Anticommutation bounds for the XYZ model on an 11-site fragment of the simple cubic lattice

With Pauli matrices X, Y, Z on 11 sites, H is the sum of
2XᵢXⱼ + 3YᵢYⱼ + 4ZᵢZⱼ on i–j = 1–2, 1–6, 2–7, 3–4, 3–5, 4–6, 5–6, 5–10, 6–7, 6–8, 6–11, 7–9, 8–9, 10–11
Bound its lowest eigenvalue E₀.

Bounds, including those on the stars' eigenvalues, are rounded outwards (lower ones down, upper ones up). Percentages come from the printed bounds.

The 42 terms alone give E₀ ≥ −14×2 − 14×3 − 14×4 = −126. If strings P anticommute in pairs, (Σ cP)² = Σ c². Split H into such groups, and add up their minima:
  2X₁X₂ + 4Z₂Z₇ ≥ −√20
  3Y₁Y₂ + 2X₂X₇ ≥ −√13
  4Z₁Z₂ + 3Y₂Y₇ ≥ −5
  2X₁X₆ + 3Y₄Y₆ + 4Z₆Z₈ ≥ −√29
  3Y₁Y₆ + 4Z₅Z₆ + 2X₆X₁₁ ≥ −√29
  4Z₁Z₆ + 2X₄X₆ + 3Y₆Y₈ ≥ −√29
  2X₃X₄ + 4Z₃Z₅ ≥ −√20
  3Y₃Y₄ + 2X₃X₅ ≥ −√13
  4Z₃Z₄ + 3Y₃Y₅ ≥ −5
  4Z₄Z₆ + 3Y₅Y₆ + 2X₆X₇ ≥ −√29
  2X₅X₆ + 3Y₆Y₇ + 4Z₆Z₁₁ ≥ −√29
  2X₅X₁₀ + 3Y₁₀Y₁₁ ≥ −√13
  3Y₅Y₁₀ + 4Z₁₀Z₁₁ ≥ −5
  4Z₅Z₁₀ + 2X₁₀X₁₁ ≥ −√20
  4Z₆Z₇ + 2X₆X₈ + 3Y₆Y₁₁ ≥ −√29
  2X₇X₉ + 3Y₈Y₉ ≥ −√13
  3Y₇Y₉ + 4Z₈Z₉ ≥ −5
  4Z₇Z₉ + 2X₈X₉ ≥ −√20
So E₀ ≥ −4×√20 − 4×√13 − 4×5 − 6×√29 ≥ −84.622.

Halving some terms between two groups does better:
  2X₁X₂ + 2Z₁Z₆ ≥ −√8
  3Y₁Y₂ + 2Z₂Z₇ ≥ −√13
  4Z₁Z₂ + 3Y₂Y₇ ≥ −5
  2X₁X₆ + 2Z₄Z₆ + 1.5Y₆Y₈ ≥ −√10.25
  1.5Y₁Y₆ + 2X₄X₆ + 2Z₆Z₈ ≥ −√10.25
  1.5Y₁Y₆ + 2X₅X₆ + 2Z₆Z₇ ≥ −√10.25
  2Z₁Z₆ + 1.5Y₆Y₈ + 2X₆X₁₁ ≥ −√10.25
  2X₂X₇ + 1.5Y₆Y₇ + 2Z₇Z₉ ≥ −√10.25
  2Z₂Z₇ + 1.5Y₆Y₇ + 2X₇X₉ ≥ −√10.25
  2X₃X₄ + 2Z₃Z₅ ≥ −√8
  3Y₃Y₄ + 2Z₄Z₆ ≥ −√13
  4Z₃Z₄ + 3Y₃Y₅ ≥ −5
  2X₃X₅ + 4Z₅Z₆ + 3Y₅Y₁₀ ≥ −√29
  2Z₃Z₅ + 1.5Y₅Y₆ + 2X₅X₁₀ ≥ −√10.25
  3Y₄Y₆ + 2X₆X₇ + 4Z₆Z₁₁ ≥ −√29
  1.5Y₅Y₆ + 2Z₆Z₇ + 2X₆X₈ ≥ −√10.25
  2Z₅Z₁₀ + 2X₁₀X₁₁ ≥ −√8
  2Z₅Z₁₀ + 3Y₁₀Y₁₁ ≥ −√13
  2Z₆Z₈ + 3Y₈Y₉ ≥ −√13
  3Y₆Y₁₁ + 4Z₁₀Z₁₁ ≥ −5
  3Y₇Y₉ + 4Z₈Z₉ ≥ −5
  2Z₇Z₉ + 2X₈X₉ ≥ −√8
So E₀ ≥ −4×√8 − 4×√13 − 4×5 − 8×√10.25 − 2×√29 ≥ −82.119.

Or split H into stars, each with half of each of one site's bonds. Their lowest eigenvalues are at least −6.075 for {1,2,3,4,8,9,10,11}, −8.068 for {5,7} and −13.772 for {6}, so E₀ ≥ −78.508.

From above, take a stabilizer state with Z₁Z₂ = Z₁Z₆ = Z₂Z₇ = Z₃Z₄ = Z₃Z₅ = Z₄Z₆ = Z₅Z₁₀ = Z₆Z₈ = Z₆Z₁₁ = Z₇Z₉ = −1. Then Z₅Z₆ = Z₃Z₄·Z₃Z₅·Z₄Z₆ = −1, Z₆Z₇ = Z₁Z₂·Z₁Z₆·Z₂Z₇ = −1, Z₈Z₉ = Z₁Z₂·Z₁Z₆·Z₂Z₇·Z₆Z₈·Z₇Z₉ = −1 and Z₁₀Z₁₁ = Z₃Z₄·Z₃Z₅·Z₄Z₆·Z₅Z₁₀·Z₆Z₁₁ = −1. The other 28 terms average 0, as each anticommutes with one of these (X₁X₂ with Z₁Z₆, Y₁Y₂ with Z₁Z₆, X₁X₆ with Z₁Z₂, Y₁Y₆ with Z₁Z₂, X₂X₇ with Z₁Z₂, Y₂Y₇ with Z₁Z₂, X₃X₄ with Z₃Z₅, Y₃Y₄ with Z₃Z₅, …). So E₀ ≤ −14×4 = −56.

A Lanczos vector on 2048 states certifies E₀ ≤ −69.52634. Relative to that upper bound, the groups are 18% off, the stars 13% and the stabilizer state 19%. A moment bound minimizes ⟨H⟩ requiring only ⟨O†O⟩ ≥ 0, for O in the span of 1 and:
  the 33 single Paulis (45 moments after symmetry): no gain over −126
  the 42 terms, knowing only which anticommute (Lovász): E₀ ≥ −78.539, 13% off
  the terms, with their true products (138 moments): E₀ ≥ −75.182, 8.1% off
  + all strings on a site or bond (279 moments, 0.2 s): E₀ ≥ −71.307, 2.6% off
  + products of touching terms (1359 moments, 11 s): E₀ ≥ −69.812, 0.41% off
  + products of any two terms (4989 moments, 780 s): E₀ ≥ −69.5328, 0.0093% off

Uncertified means of each type of term:
term | Lovász | last relaxation | a ground state
XX | −0.493 | −0.364 | −0.364
YY | −0.575 | −0.419 | −0.418
ZZ | −0.725 | −0.746 | −0.746